Replacing the long-range repulsion in a 12-dot piece of the triangular lattice by a short-range lower bound

The dots, with one orbital each, lie on a triangular grid:

               1
 2   3   4   5
   6   7   8   9  10
        11      12

The 19 nearest-neighbour bonds are 2–3–4–5, 6–7–8–9–10, 1–5, 2–6, 3–6, 3–7, 4–7, 4–8, 5–8, 5–9, 7–11, 8–11, 9–12 and 10–12. The Hamiltonian is H = −t Σ hᵢⱼ + U Σ nᵢ↑nᵢ↓ + Σ Vᵢⱼnᵢnⱼ, where hᵢⱼ = Σσ (c†ᵢσ cⱼσ + h.c.) hops along a bond. Here t = 1 and U = 8, so energies are in units of t. The last sum has each pair of dots once. At r spacings apart, Vᵢⱼ is 3/r rounded to 0.01.

E₀ is the lowest energy of this finite extended Hubbard model with three electrons. How much of the repulsion can a short-range model keep, while staying below it as an operator?

Bounds are rounded outwards (lower ones down, upper ones up), and the uniform repulsion W is rounded down. Errors come from the printed numbers.

Up to one-body terms the repulsion is ½Σᵢⱼ Vᵢⱼnᵢnⱼ, with Vᵢᵢ = U. Some of its rows are:
dot 1: 8.00, 0.83, 1.13, 1.73, 3.00, 0.87, 1.13, 1.50, 1.73, 1.50, 1.00, 1.13
dot 2: 0.83, 8.00, 3.00, 1.50, 1.00, 3.00, 1.73, 1.13, 0.83, 0.65, 1.13, 0.69
dot 3: 1.13, 3.00, 8.00, 3.00, 1.50, 3.00, 3.00, 1.73, 1.13, 0.83, 1.50, 0.87
dot 4: 1.73, 1.50, 3.00, 8.00, 3.00, 1.73, 3.00, 3.00, 1.73, 1.13, 1.73, 1.13
dot 5: 3.00, 1.00, 1.50, 3.00, 8.00, 1.13, 1.73, 3.00, 3.00, 1.73, 1.50, 1.50
dot 6: 0.87, 3.00, 3.00, 1.73, 1.13, 8.00, 3.00, 1.50, 1.00, 0.75, 1.73, 0.83

Put xᵢ = nᵢ − ρᵢ, with ρ = (0.05, 0.26, 0.32, 0.25, 0.19, 0.29, 0.3, 0.26, 0.28, 0.36, 0.12, 0.32) rounded from the density of H's numerical ground state and adjusted so that Σxᵢ = 0; all eigenvalues below are on such neutral vectors. If V − W is positive semidefinite on them, dropping ½x·(V − W)x can only lower the energy. This is Onsager's argument, and it leaves the repulsion W and a one-body potential. The simpler model's ground state, tried in the full H, also gives an upper bound. A uniform on-site W can be as large as V's least eigenvalue, 3.846, whose charge pattern is (0.12, 0.09, −0.34, 0.51, −0.42, 0.07, −0.03, −0.35, 0.50, −0.14, 0.12, −0.14). With W = 3.84, the dropped term's mean in H's numerical ground state is spread over V's eigenvectors as follows.

eigenvalue v | ⟨x²⟩ along it | ½(v − 3.84)⟨x²⟩
3.846 | 0.2566 | 0.001
3.959 | 0.2676 | 0.016
4.268 | 0.2029 | 0.043
4.454 | 0.2735 | 0.084
4.920 | 0.3244 | 0.175
5.140 | 0.2539 | 0.165
5.720 | 0.2353 | 0.221
6.366 | 0.1303 | 0.165
8.284 | 0.1175 | 0.261
8.902 | 0.1152 | 0.292
12.503 | 0.0608 | 0.263

A small semidefinite program then chooses, for each of three ranges, a W that is positive semidefinite on neutral vectors and makes that mean nearly least, and V − W ⪰ 0 is checked exactly after rounding. The longest-ranged W is not shown. The table has each entry where some W isn't 0.

dot or pair | V | W on-site | W up to one bond
1 | 8.00 | 4.69 | 5.62
2 | 8.00 | 4.28 | 6.51
3 | 8.00 | 4.20 | 6.05
4 | 8.00 | 3.41 | 5.59
5 | 8.00 | 3.90 | 5.56
6 | 8.00 | 4.60 | 5.91
7 | 8.00 | 3.37 | 5.52
8 | 8.00 | 3.85 | 5.43
9 | 8.00 | 3.50 | 5.68
10 | 8.00 | 4.91 | 6.34
11 | 8.00 | 4.96 | 5.73
12 | 8.00 | 4.82 | 6.30
1–5 | 3.00 | 0 | 1.02
2–3 | 3.00 | 0 | 1.47
2–6 | 3.00 | 0 | 1.40
3–4 | 3.00 | 0 | 1.05
3–6 | 3.00 | 0 | 1.20
3–7 | 3.00 | 0 | 0.90
4–5 | 3.00 | 0 | 0.96
4–7 | 3.00 | 0 | 0.76
4–8 | 3.00 | 0 | 0.89
5–8 | 3.00 | 0 | 0.81
5–9 | 3.00 | 0 | 0.84
6–7 | 3.00 | 0 | 0.92
7–8 | 3.00 | 0 | 0.93
7–11 | 3.00 | 0 | 1.06
8–9 | 3.00 | 0 | 0.86
8–11 | 3.00 | 0 | 0.87
9–10 | 3.00 | 0 | 1.24
9–12 | 3.00 | 0 | 1.20
10–12 | 3.00 | 0 | 1.55

Each interacting model's energy is certified by Cholesky factorization in every spin sector, in about 0.05 s. The best determinant found gives −3.933, which is 0.302 above the last row's upper bound. Errors are measured from that bound, as shares of this correlation energy.

W | largest eigenvalue of V − W | dropped term's mean in H's state | Σ⟨nᵢ↑nᵢ↓⟩ in the simpler model | E₀ ≥ | E₀ ≤ | lower bound's error
none (Hartree) | 12.50 | 5.983 | 0.27 | −11.434 | −1.012 | 2384%
uniform on-site | 8.66 | 1.686 | 0.07 | −6.173 | −3.780 | 642%
on-site | 8.25 | 1.343 | 0.07 | −5.808 | −3.881 | 521%
up to one bond | 3.64 | 0.387 | 0.04 | −4.641 | −4.213 | 134%
up to two bonds | 1.60 | 0.102 | 0.04 | −4.344 | −4.228 | 36%
all of V | 0.00 | 0.000 | 0.04 | −4.236 | −4.235 | –

Cutting V off in the fluctuations x, while keeping the one-body potential, isn't safe. Taking U alone or U and the bonds' Vᵢⱼ as W leaves least eigenvalues of −4.15 and −4.64 in V − W, and gives energies of about −1.362 and −3.976, both above E₀.